A one-dimensional mixture of three Bose gases and two Fermi gases with contact repulsion

Spinless particles fill an infinite line, with ħ = 1, total density 1 and pair potentials λc δ(x − x′). We bound the ground-state energy per particle, E, at λ = 0.02, 0.1, 0.5 and 5.

Species | Density | Mass | c with A | c with B | c with C | c with D | c with E
A (boson) | 0.4 | 1 | 4 | 4 | 5 | 2 | 2
B (boson) | 0.2 | 0.5 | 4 | 6 | 6 | 2 | 1
C (boson) | 0.2 | 0.5 | 5 | 6 | 6 | 2 | 2
D (fermion) | 0.1 | 2 | 2 | 2 | 2 | – | 4
E (fermion) | 0.1 | 0.5 | 2 | 1 | 2 | 4 | –

Bounds on E and e(γ) are rounded outwards (lower ones down, upper ones up). Gaps come from the printed numbers.

A Lieb–Liniger gas of density n, inverse mass μ and coupling g has the energy density μn³e(γ)/2, with γ = g/(μn). Here e rises from γ at weak coupling to π²/3, and is enclosed from its integral equation, at the unrounded γ. The lowest state of any symmetry is bosonic, so this is a lower bound for any set of species that share μ and g. Split H into such pieces, where the μ's of those that hold a species add to at most its 1/mass, and the g's of those that hold a pair to at most its λc. The pieces' energies add to a lower bound. Like fermions never meet, so their coupling counts as ∞.

λ | Piece | n | μ | g | γ | e(γ) ≥ | Energy
0.02 | ABCDE | 1 | 0.15 | 0.02 | 0.133 | 0.1138 | 0.00854
0.02 | ABCD | 0.9 | 0.2 | 0.02 | 0.111 | 0.09619 | 0.00701
0.02 | ABC | 0.8 | 0.65 | 0.04 | 0.0769 | 0.06825 | 0.01136
0.02 | BC | 0.4 | 1 | 0.04 | 0.100 | 0.08722 | 0.00279
0.02 | DE | 0.2 | 0.07 | 0.06 | 4.29 | 1.641 | 0.00046
0.02 | D | 0.1 | 0.08 | ∞ | ∞ | 3.289 | 0.00013
0.02 | E | 0.1 | 1.78 | ∞ | ∞ | 3.289 | 0.00293
So E ≥ 0.0332. Unused coupling: AC 0.02, AE 0.02, CE 0.02.
0.1 | ABCDE | 1 | 0.24 | 0.1 | 0.417 | 0.3136 | 0.03763
0.1 | ABCD | 0.9 | 0.22 | 0.1 | 0.505 | 0.3690 | 0.02959
0.1 | ABC | 0.8 | 0.54 | 0.2 | 0.463 | 0.3430 | 0.04742
0.1 | BC | 0.4 | 1 | 0.2 | 0.500 | 0.3659 | 0.01171
0.1 | DE | 0.2 | 0.04 | 0.3 | 37.5 | 2.966 | 0.00047
0.1 | E | 0.1 | 1.72 | ∞ | ∞ | 3.289 | 0.00283
So E ≥ 0.1296. Unused coupling: AC 0.1, AE 0.1, CE 0.1.
0.5 | ABCDE | 1 | 0.26 | 0.5 | 1.92 | 1.023 | 0.1330
0.5 | ABCD | 0.9 | 0.236 | 0.5 | 2.35 | 1.167 | 0.1004
0.5 | ABC | 0.8 | 0.5 | 1 | 2.50 | 1.211 | 0.1550
0.5 | BC | 0.4 | 1 | 1 | 2.50 | 1.211 | 0.0388
0.5 | D | 0.1 | 0.004 | ∞ | ∞ | 3.289 | 7×10⁻⁶
0.5 | E | 0.1 | 1.74 | ∞ | ∞ | 3.289 | 0.0029
So E ≥ 0.430. Unused coupling: AC 0.5, AE 0.5, CE 0.5, DE 1.5.
5 | ABCDE | 1 | 0.36 | 5 | 13.9 | 2.526 | 0.455
5 | ABCD | 0.9 | 0.138 | 3.9 | 31.4 | 2.909 | 0.146
5 | ABC | 0.8 | 0.5 | 11.1 | 27.8 | 2.864 | 0.367
5 | BC | 0.4 | 1 | 10 | 25.0 | 2.823 | 0.090
5 | D | 0.1 | 0.002 | ∞ | ∞ | 3.289 | 3×10⁻⁶
5 | E | 0.1 | 1.64 | ∞ | ∞ | 3.289 | 0.003
So E ≥ 1.06. Unused coupling: AC 5, AD 1.1, AE 5, BD 1.1, CD 1.1, CE 5, DE 15.

From above, a group of species shares one Lieb–Liniger wavefunction, with μ averaged over its particles and g over its pairs. Groups that overlap are independent, and add the mean field λc n n′ for each two of their species. Separate domains divide the line; n is then the density inside one, and its energy is weighted by its share.

λ | Group | Domain (share) | n | μ | g | γ | e(γ) ≤ | Energy
0.02 | ABC | 1 (1) | 0.8 | 1.5 | 0.095 | 0.0792 | 0.07012 | 0.02693
0.02 | D | 1 (1) | 0.1 | 0.5 | ∞ | ∞ | 3.290 | 0.00082
0.02 | E | 1 (1) | 0.1 | 2 | ∞ | ∞ | 3.290 | 0.00329
Mean field adds 0.00680, so E ≤ 0.0379.
0.1 | ABC | 1 (1) | 0.8 | 1.5 | 0.475 | 0.396 | 0.30023 | 0.11529
0.1 | D | 1 (1) | 0.1 | 0.5 | ∞ | ∞ | 3.2899 | 0.00082
0.1 | E | 1 (1) | 0.1 | 2 | ∞ | ∞ | 3.2899 | 0.00329
Mean field adds 0.03400, so E ≤ 0.1534.
0.5 | AB | 1 (0.69) | 20/23 | 4/3 | 19/9 | 1.82 | 0.9864 | 0.2983
0.5 | E | 1 (0.69) | 10/69 | 2 | ∞ | ∞ | 3.290 | 0.0069
0.5 | C | 2 (0.31) | 20/31 | 2 | 3 | 2.33 | 1.158 | 0.0964
0.5 | D | 2 (0.31) | 10/31 | 0.5 | ∞ | ∞ | 3.290 | 0.0086
Mean field adds 0.1370, so E ≤ 0.548.
5 | A | 1 (0.38) | 20/19 | 1 | 20 | 19.0 | 2.700 | 0.598
5 | B | 2 (0.3) | 2/3 | 2 | 30 | 22.5 | 2.779 | 0.247
5 | E | 2 (0.3) | 1/3 | 2 | ∞ | ∞ | 3.290 | 0.037
5 | C | 3 (0.24) | 5/6 | 2 | 30 | 18.0 | 2.672 | 0.371
5 | D | 4 (0.08) | 1.25 | 0.5 | ∞ | ∞ | 3.290 | 0.129
Mean field adds 0.333, so E ≤ 1.72.

Method | λ = 0.02 | λ = 0.1 | λ = 0.5 | λ = 5
E ≥, pieces of one species (0.04 s per λ) | 0.0131 | 0.0383 | 0.094 | 0.15
E ≥, pieces of up to two species (0.2 s) | 0.0221 | 0.0780 | 0.231 | 0.46
E ≥, pieces of up to three species (0.3 s) | 0.0302 | 0.1159 | 0.378 | 0.89
E ≥, pieces of up to four species (0.4 s) | 0.0330 | 0.1288 | 0.426 | 1.04
E ≥, pieces of up to five species (0.4 s) | 0.0332 | 0.1296 | 0.430 | 1.06
E ≤, all independent | 0.0392 | 0.1684 | 0.745 | 6.66
E ≤, one group | 2.3852 | 2.3852 | 2.386 | 2.39
E ≤, all apart | 0.1117 | 0.3004 | 0.809 | 1.89
E ≤, best grouping | 0.0379 | 0.1534 | 0.548 | 1.72
best gap/upper bound | 12% | 16% | 22% | 38%